Free energy of the Ising antiferromagnet in a field on the square lattice with two types of bond

The infinite square lattice has a site at each integer (x,y). Sites that differ by (1,0) share a bond of type 1, and those that differ by (0,1) share a bond of type 2. Each site has a spin + or −, and δᵢⱼ is 1 for equal spins and 0 otherwise, while uᵢ is 1 for + and 0 for −. The Boltzmann weight has a factor (3/4)^δᵢⱼ for each bond of type 1, (1/6)^δᵢⱼ for each bond of type 2 and (4/3)^uᵢ for each site. Up to a shift of the energy's zero, that is H = −ΣJσᵢσⱼ − hΣσᵢ with βJ₁ = −0.144, βJ₂ = −0.896 and βh = 0.144. Bound κ = lim Z^(1/N), where Z sums these weights on a rectangle of N sites with free boundaries. The free energy per site is −kT ln κ.

Bounds are rounded outwards (lower ones down, upper ones up). Gaps and percentages come from the printed numbers.

Let λₙ and μₙ be the growth factors of Z per row on an open strip and on a cylinder, with rows of n sites along x. Building Z column by column instead uses a matrix S that is symmetric, because the weights are mirror symmetric. Rayleigh's principle for S, with half of a strip as trial vector, gives κ^(n−m) ≥ λₙ/λₘ for odd m < n, and tr Sⁿ gives κⁿ ≤ μₙ for even n (Calkin–Wilf).

Each growth factor is the top eigenvalue of a transfer matrix T. Rows equivalent under spatial symmetry form one class. Entry (i, j) sums the weights of all rows of class j that can follow one of class i.

Strip of 1, on +, −: 18T = [4 18; 24 3], so λ₁ = (7 + √1729)/36 ≈ 1.3495.
Strip of 2, on ++, +−, −−: 432T = [16 192 324; 96 592 54; 576 192 9] maps (25, 37, 31) to (17548, 25978, 21783), so 17548/25 ≤ 432λ₂ ≤ 21783/31. Numerically, λ₂ ≈ 1.6254.
Cylinder of 2, joined both ways round, on ++, +−, −−: 1728T = [48 768 972; 288 2368 162; 1728 768 27] maps (24, 44, 29) to (63132, 115802, 76047), so 76047/29 ≤ 1728μ₂ ≤ 115802/44. Numerically, μ₂ ≈ 1.5226.
Strip of 3, on +++, ++−, +−+, +−−, −+−, −−−: 31104T = [192 2304 1536 10368 6912 17496; 1152 7104 9216 31968 1152 2916; 1152 13824 256 1728 41472 2916; 6912 42624 1536 5328 6912 486; 6912 2304 55296 10368 192 486; 41472 13824 9216 1728 1152 81] maps (27, 37, 52, 41, 59, 37) to (1650552, 2259732, 3181492, 2487822, 3601662, 2252277), so 2487822/41 ≤ 31104λ₃ ≤ 3181492/52. Numerically, λ₃ ≈ 1.9617.
Cylinder of 3, on +++, ++−, +−−, −−−: 41472T = [192 4608 20736 17496; 1152 18688 43776 2916; 6912 58368 14016 486; 41472 27648 3456 81] maps (26, 44, 49, 35) to (1836168, 3099308, 3451698, 2466963), so 3099308/44 ≤ 41472μ₃ ≤ 1836168/26. Numerically, μ₃ ≈ 1.6987.

Each eigenvalue lies between a Rayleigh quotient and the largest ratio (Tv)ᵢ/vᵢ of a positive vector (Collatz–Wielandt), and what follows uses those enclosures unrounded, or the exact values. The table skips some odd n, takes the best m, and gives the least gap so far in ln κ over the estimated entropy, Δ ≈ 0.30 per site.
n | m | κ ≥ | κ ≤ | gap/Δ | time
2 | 1 | 1.2044 | 1.2340 | 8.1% | <0.01 s
3 | 1 | 1.2056 | – | 7.8% | <0.01 s
4 | 3 | 1.2075 | 1.2132 | 1.6% | <0.01 s
5 | 3 | 1.2076 | – | 1.5% | <0.01 s
6 | 5 | 1.2079 | 1.2099 | 0.55% | <0.01 s
8 | 7 | 1.20797 | 1.20886 | 0.25% | <0.01 s
10 | 9 | 1.20799 | 1.20844 | 0.12% | 0.02 s
12 | 11 | 1.20800 | 1.20825 | 0.069% | 0.06 s
14 | 13 | 1.20800 | 1.20814 | 0.039% | 0.3 s
16 | 15 | 1.208005 | 1.208084 | 0.022% | 1 s

Parity matters here: μ₃^(1/3) = 1.193 is below κ. Strips and cylinders with rows along y give 1.2073 ≤ κ ≤ 1.2170 up to n = 10.

Altogether 0.188970 ≤ ln κ ≤ 0.189036. Averaging each interaction independently, like Pauling, gives κ ≈ 7/3 × 171/196 × 169/294 = 1.1702, whose logarithm lies 11% of Δ below the lower bound.